Two-dimensional H₂⁺ at a bond length of 1.5, odd in x: finding a lower bound with a short, complete proof

An electron moves in the xz plane around two fixed nuclei on the z axis: A, of charge 1, at z = −0.75, and B, of charge 1, at z = 0.75. Its distances are a from A and b from B. E is the lowest level that is odd in x. In atomic units, without the constant Coulomb energy between A and B,
  H = −∇²/2 + V, with V = −1/a − 1/b.
A large variational calculation gives E ≈ −0.715761 (computed), and the continuum for this symmetry starts at 0. The task is to prove a lower bound without a basis set.

Use the elliptic coordinates λ = 2(a + b)/3 and μ = 2(a − b)/3, and let p = λ² − μ², so that λ ≥ 1, −1 ≤ μ ≤ 1 and V = −8λ/(3p). The lowest state is unique and has no nodes beyond those that its symmetry forces, so it is χ times a function of λ and μ that is even in μ, where χ = x. As ∇²χ = 0, ∇²(χf) = χΔf, where Δf = ∇²f + 2∇χ·∇f/χ. Then
  |∇λ|² = 16(λ² − 1)/(9p), |∇μ|² = 16(1 − μ²)/(9p), ∇λ·∇μ = 0, Δλ = 16λ/(3p), Δμ = −16μ/(3p).

The local energy of φ = χ exp(−S) is
  W = Hφ/φ = V + ΔS/2 − |∇S|²/2.
For any state ψ of this form, integration by parts gives ⟨ψ|H − W|ψ⟩ = ∫|∇ψ − ψ∇φ/φ|²/2 ≥ 0, so E ≥ inf W (Barta's inequality). Here S must be finite inside the region. It may have cusps, but no kink across a line, which would add a delta function to W. To be checked by hand, the proof must be short, so allow at most 25 terms in the numerator of W minus a constant, as one fraction in λ and μ. Limits are for ε → 0⁺. Proved bounds are rounded outwards.

A beam search adds simple terms to S one at a time, within that limit, with constants sized from the variational calculation. At each step it keeps up to three forms of S, judged by their gap to the computed E and the length of the numerator, and in all it tries about 160. The steps below retrace the winning form, and show in hindsight that all but the last fall short of the final bound. Each new term is compared with others that are picked afterwards, from those that do clearly worse, or from the best few of those that are too long for the search.

Start with S = αλ, for which
  W = −8α²(λ² − 1)/(9p) + 8(α − 1)λ/(3p).
A search over simple configurations finds a few that bound inf W from above.
  At λ = 1 + ε, μ = 1 (at B), εW tends to C₁ = 4α/3 − 4/3, which must not be negative.
  At λ = 3, μ = 1 (on the axis, 1.5 from B), W is W₁ = −8α²/9 + α − 1.
So inf W ≤ W₁ + C₁/2 = −8α²/9 + 5α/3 − 5/3 = −85/96 − (16α − 15)²/288. Whatever the coefficients, that is at most −0.88.

Some candidates for a term βf, with all the coefficients optimized (computed):
  f | terms in the numerator | best β | inf W
  1/λ | 8 | no gain (meaning under about 1% of what is left to gain)
  μ² | 5 | −0.11 | −0.731
  ln(0.5 + μ²) | 10 | −0.11 | −0.772
  μ²/λ | 10 | −0.22 | −0.779
  λ² | 6 | no gain
The winning form has f = μ², for which Δf = 32(1 − 4μ²)/(9p), so that S = αλ + βμ² and
  W = 16β(1 − μ²)/(9p) − 8α²(λ² − 1)/(9p) + 8(α − 1)λ/(3p) − 16βμ²/(3p) − 32β²μ²(1 − μ²)/(9p).
A search over simple configurations finds a few that bound inf W from above.
  At λ = 2, μ = 1/3 (1.3 from B), W is W₁ = −24α²/35 − 256β²/2835 + 48α/35 + 16β/63 − 48/35.
  At λ = 3, μ = 1 (on the axis, 1.5 from B), W is W₂ = −8α²/9 + α − 2β/3 − 1.
So inf W ≤ 7W₁/10 + 3W₂/10 = −56α²/75 − 128β²/2025 + 63α/50 − β/45 − 63/50, which is concave. Whatever the coefficients, that is at most −0.726.

Some candidates for a term γf, with all the coefficients optimized (computed):
  f | terms in the numerator | best γ | inf W
  ln(1 + λ) | 8 | −0.19 | −0.7174
  1/λ | 9 | 0.055 | −0.7235
Another candidate within the limit, λ/(3 + λ), does better at this step. But the winning form has f = ln(1 + λ), for which Δf = (48λ/(1 + λ) − 16(λ² − 1)/(1 + λ)²)/(9p), so that S = αλ + βμ² + γ ln(1 + λ) and
  W = 16β(1 − μ²)/(9p) + 8(α − 1)λ/(3p) − 16βμ²/(3p) − 32β²μ²(1 − μ²)/(9p) + 8γλ/(3p(1 + λ)) − 8γ(λ² − 1)/(9p(1 + λ)²) − 8(α + γ/(1 + λ))²(λ² − 1)/(9p).
A search over simple configurations finds a few that bound inf W from above.
  At λ = 1/ε + 1, μ = 0 (far away, in the midplane), W tends to W₁ = −8α²/9.
  At λ = 2, μ = 0.5 (1.1 from B), W is W₂ = −32α²/45 − 64αγ/135 − 8β²/45 − 32γ²/405 + 64α/45 + 32γ/81 − 64/45.
  At λ = 2, μ = 1 (on the axis, 0.75 from B), W is W₃ = −8α²/9 − 16αγ/27 − 8γ²/81 + 16α/9 − 16β/9 + 40γ/81 − 16/9.
So inf W ≤ 13W₁/100 + 17W₂/20 + W₃/50 = −166α²/225 − 56αγ/135 − 34β²/225 − 28γ²/405 + 56α/45 − 8β/225 + 28γ/81 − 56/45, which is concave. Whatever the coefficients, that is at most −0.7171.

Some candidates for a term δf, with all the coefficients optimized (computed):
  f | terms in the numerator | best δ | inf W
  ln(5 + λ² − μ²) | 26 | 0.0090 | −0.71645
  ln(λ) | 10 | −0.016 | −0.71659
  1/λ² | 14 | 0.0025 | −0.71693
  λ/(1 + λ) | 14 | −0.044 | −0.71635
  μ²/(1 + λ) | 14 | 0.021 | −0.71723
The winning form has f = λ/(1 + λ), for which Δf = 16(2 + λ)/(9(1 + λ)²(λ² − μ²)), so that S = αλ + βμ² + γ ln(1 + λ) + δλ/(1 + λ).
The optimum has α ≈ 0.898, β ≈ −0.103, γ ≈ −0.171 and δ ≈ −0.0437. To leave room to round the coefficients, aim for E ≥ −0.7164. No short proof of that is found, so settle for E ≥ −0.7166.

Round the coefficients to fractions one at a time, optimizing the rest again. Repeat with larger denominators, and keep the shortest proof found. With S = 0.8975λ − 0.1025μ² − 0.17 ln(1 + λ) − 0.045λ/(1 + λ),
  p(V + 0.7166) = 3583λ²/5000 − 8λ/3 − 3583μ²/5000
  pΔS/2 = 359λ/150 − 43λ/(75(1 + λ)) + 52(λ² − 1)/(225(1 + λ)²) + 3λ²/(25(1 + λ)²) − 2λ(λ² − 1)/(25(1 + λ)³) + 164μ²/225 − 41/225
  p|∇S|²/2 = 8(359/400 − 43/(200(1 + λ)) + 9λ/(200(1 + λ)²))²(λ² − 1)/9 + 1681μ²(1 − μ²)/45000
The variables separate, as p(W + 0.7166) = F + G with
  F = −41λ/150 + 3583λ²/5000 − 43λ/(75(1 + λ)) + 52(λ² − 1)/(225(1 + λ)²) + 3λ²/(25(1 + λ)²) − 2λ(λ² − 1)/(25(1 + λ)³) − 8(359/400 − 43/(200(1 + λ)) + 9λ/(200(1 + λ)²))²(λ² − 1)/9
  G = −41/225 − 47μ²/1875 + 1681μ⁴/45000
Numerically, F is lowest near λ = 1.00, at 0.18660, and G near μ = 0.58, at −0.18643. As p > 0, it is enough to prove F ≥ 0.1865 and G ≥ −0.1865.
Clearing the denominators of F,
  N = 180000(1 + λ)³(F − 0.1865) = −641 + 61λ + 1092λ² − 420λ³ − 55λ⁴ + 107λ⁵
Put λ = 1 + v, with v ≥ 0. Then
  N = 144 + 1300v + 572v² + 430v³ + 480v⁴ + 107v⁵
Clearing the denominators of G,
  M = 90000(0.1865 + G) = 385 − 2256μ² + 3362μ⁴
Using the symmetry, take 0 ≤ μ ≤ 1. Then rounding each coefficient down gives M ≥ 5R, where
  R = 77 − 452μ² + 672μ⁴
    Its terms come closest to cancelling near μ² = 0.34, so try simple squares, including some that are small there, and choose among them by linear programming:
    = (1 − 3μ²)²(295 + μ²)/4 + 13(1 − μ²)³/4 + μ⁶
In the final forms, every term is a product of squares and of factors that are nonnegative in the allowed ranges, so W ≥ −0.7166 everywhere, and E ≥ −0.7166.